Does a four-body molecule of mass ratio 40 lie below its two atoms?

In the 3D continuum and in atomic units, two particles of mass 40 and charge 1 and two of mass 1 and charge −1 interact by Coulomb forces alone. No exchange symmetry is imposed. Bound E, the bottom of the spectrum at zero total momentum.

Final and intermediate bounds are rounded outwards (lower ones down, upper ones up), with their coefficients rounded in the safe direction. Gaps come from the printed bounds.

1. Hylleraas and Ore's state. Call the positive particles 3 and 4, a distance R apart. Take ψ = φ + χ, with φ = exp(−(2r₁₃ + r₁₄ + 2r₂₄ + r₂₃)/2) and χ the same with 1 and 2 swapped. ψ is also unchanged by swapping 3 with 4, or (1, 2) with (3, 4). So the two repulsions, the four attractions and the four ⟨p²⟩ are each equal, and χ² counts as φ². At fixed R the integrals over 1 and 2 factor into convolutions, here divided by 4π.
For φ², in units of 2/27, e^(−2r) with e^(−r) gives f = −(8/R − 6)e^(−R) + (8/R + 3)e^(−2R). A factor 1/r on the first gives g = −(3/R − 9/2)e^(−R) + (3/R)e^(−2R) and one on the second gives h = (6/R)e^(−R) − (6/R + 9/2)e^(−2R).
The norm is ∫f²R² = 155/96, each repulsion is ∫f²R = −103/16 + 64·ln(9/8) ≈ 1.10061, and the attractions are ∫fgR² = 29/16 and ∫fhR² = 77/64. By parts, each p² gives (2∫fgR² + ∫fhR²)/2 = 309/128.
For φχ, in units of 1/54, e^(−3r/2) with e^(−3r/2) gives f = (4 + 6R + 3R²)e^(−3R/2). A factor 1/r on the first gives g = (6 + 9R)e^(−3R/2).
The norm is ∫f²R² = 176/9, each repulsion is ∫f²R = 400/27, and the attractions are ∫fgR² = 56/3. With θ the angle at 1, ∇₁φ·∇₁χ = (1 + (5/4)·cos θ)φχ, and by parts 1 + cos θ averages like 4/(3r₁₃). So each p² gives (5/3)∫fgR² − (1/4)∫f²R² = 236/9.
Adding them with the weights 1 and (1/4)², the squared ratio of their units, ⟨pᵢ²⟩ ≤ 1.42871 for all four, and the four attractions less the two repulsions are at least 2.34236. As Σ 1/(2mᵢ) = 1.025, the best dilation gives E ≤ −2.34236²/(4·1.025·1.42871) ≤ −0.9366. Two separate atoms do better: E ≤ −40/41 ≤ −0.9756.

2. Equal shares. Drop the repulsions, and let each particle split its kinetic energy equally among its attractive pairs. Each of the 4 pairs is a hydrogen atom, ak² − 1/r ≥ −1/(4a), where k is conjugate to r and a = 1/160 + 1/4 = 0.25625. So E ≥ −4/(4·0.25625) = −160/41 ≥ −3.9025.

3. Tuned shares. Write the momenta as Q/2 + uᵢ for the positive particles and −Q/2 + vⱼ for the negative ones, where Σ uᵢ = Σ vⱼ = 0. Let S = Σ uᵢ² and S′ = Σ vⱼ². The commutators of rᵢⱼ with uᵢ, −vⱼ and Q are 1/2, 1/2 and 1 times the canonical one. The kinetic energy is S/80 + S′/2 + 0.25625Q². Since (1/2)·0.146 + (1/2)·0.921 + 0.4665 = 1, k = 0.146uᵢ − 0.921vⱼ + 0.4665Q is conjugate to rᵢⱼ, and Σ k² ≤ 0.042632S + 1.6965S′ + 0.87049Q². With a = 0.293, aΣ k² is at most the kinetic energy, term by term, so E ≥ −4/(4·0.293) = −1000/293 ≥ −3.4130.

4. Onsager's argument. Split 1/r = w + s with s = δ/(e^(δr) − 1). At wavenumber cδ, w's Fourier transform is proportional to 1/c² − Σ 2n/(n² + c²)², which is positive (Mathieu). So Σ qᵢqⱼw ≥ 0 with i = j included, and w(0) = δ/2. The w terms of all pairs are at least −(2 + 2)δ/4. Of the s terms keep only the attractions, with the last step's a and Hulthén's ak² − s ≥ −(1 − aδ)²/(4a):
E ≥ −4(1 − 0.293δ)²/(4·0.293) − δ ≥ −3.4130 + δ − 0.293δ². At δ = 1.7, E ≥ −2.5598.

Result: −2.5598 ≤ E ≤ −0.9756. Relative to the binding of two separate atoms, 40/41, the gaps are 300% (equal shares), 250% (tuned shares) and 162% (Onsager). Two separate atoms of reduced mass 40/41 have the energy −40/41. With exponents in the ratio 2 : 1 the trial state stays above that, so it proves no binding, and says nothing against it either. Both energies scale with the reduced mass, so that holds at every mass ratio.